24 electrons in a three-dimensional parabolic dot

N = 24 electrons have H = Σ½(pᵢ² + rᵢ²) + ΣV(rᵢⱼ) on ℝ³, in oscillator units, with V = 10/r for each of 276 pair distances r. This is Hooke's atom with ω = 1/100 in atomic units. E is the ground-state energy.

Bounds are rounded outwards (lower ones down, upper ones up); a tiny safety margin can shift even round values. Gaps come from the printed numbers.

Filling shells gives 2 × 1.5 + 6 × 2.5 + 12 × 3.5 + 4 × 4.5 = 78 for V = 0, of which 76.5 is internal. Keeping fractions x of the internal kinetic energy and y of the trap leaves 76.5√(xy).

Tangent: convexity in r² gives 1/r ≥ 3/(2 × 6.3) − r²/(2 × 6.3³). Over 276 pairs that uses 24 × 10/6.3³ = 0.95982 of the trap, so E ≥ 1.5 + 76.5√0.04018 + 4140/6.3, at least 673.97.

Pairs: give them 0.9 of the kinetic energy and 0.99 of the trap, as 1.8p²/24 + 0.99r²/48 + 10/r each. Its levels are certified to be at least 2.4741 if even and 2.4780 if odd, and the Young diagram [2¹²] allows the most even pairs, (276 − 120)/2 = 78. So E ≥ 1.5 + 76.5√(0.1 × 0.01) + 78 × 2.4741 + 198 × 2.4780 ≥ 687.54. Giving them everything, as Hall and Post do, yields 688.57, which is better.

Onsager: centre a countercharge 24 on the centre of mass, ρ = 0, filling a ball of radius 6.25. Its potential is at least 36(1 − ρ²/117.1875)/6.25, and its self-energy is 345.6/6.25. Spreading each electron in a ball of radius 6.25/∛24 costs at most 0.9∛24/6.25. As field energy is positive, ΣV + 0.98304 × ½Σρᵢ² ≥ 10 × (82.944 − 9.969) up to rounding, so E ≥ 1.5 + 76.5√0.01696 + 729.750, at least 741.21.

From above, average the C(20, 4) determinants of least quanta at internal frequency Ω. By relative quanta q, with 1/r in units of √(Ω/2π):
q | pairs | ⟨1/r⟩ | product
0 | 1065/38 | 2 | 56.053
1 | 8901/76 | 4/3 | 156.158
2 | 2781/76 | 7/6 | 42.691
3 | 2775/38 | 1 | 73.026
4 | 225/19 | 11/12 | 10.855
5 | 693/76 | 5/6 | 7.599
6 | 21/76 | 25/32 | 0.216
The sum is 346.598, so the energy is 1.5 + 38.25(Ω + 1/Ω) + 1382.726√Ω, and Ω = 0.14 gives E ≤ 797.44.

Relative to the shift 797.44 − 78, the gaps are 17% for the tangent, 15% for pairs and 7.8% for Onsager, so 741.21 ≤ E ≤ 797.44.

For other N:
N | free | tangent point | tangent bound | radius | Onsager | Ω | upper
12 | 32 | 5 | 205.59 | 5 | 217.34 | 0.19 | 242.12
23 | 73.5 | 6.2 | 627.05 | 6.2 | 687.91 | 0.15 | 741.47
25 | 82.5 | 6.35 | 722.61 | 6.35 | 796.16 | 0.14 | 855.01
48 | 194 | 7.9 | 2174.57 | 7.85 | 2459.94 | 0.11 | 2585.39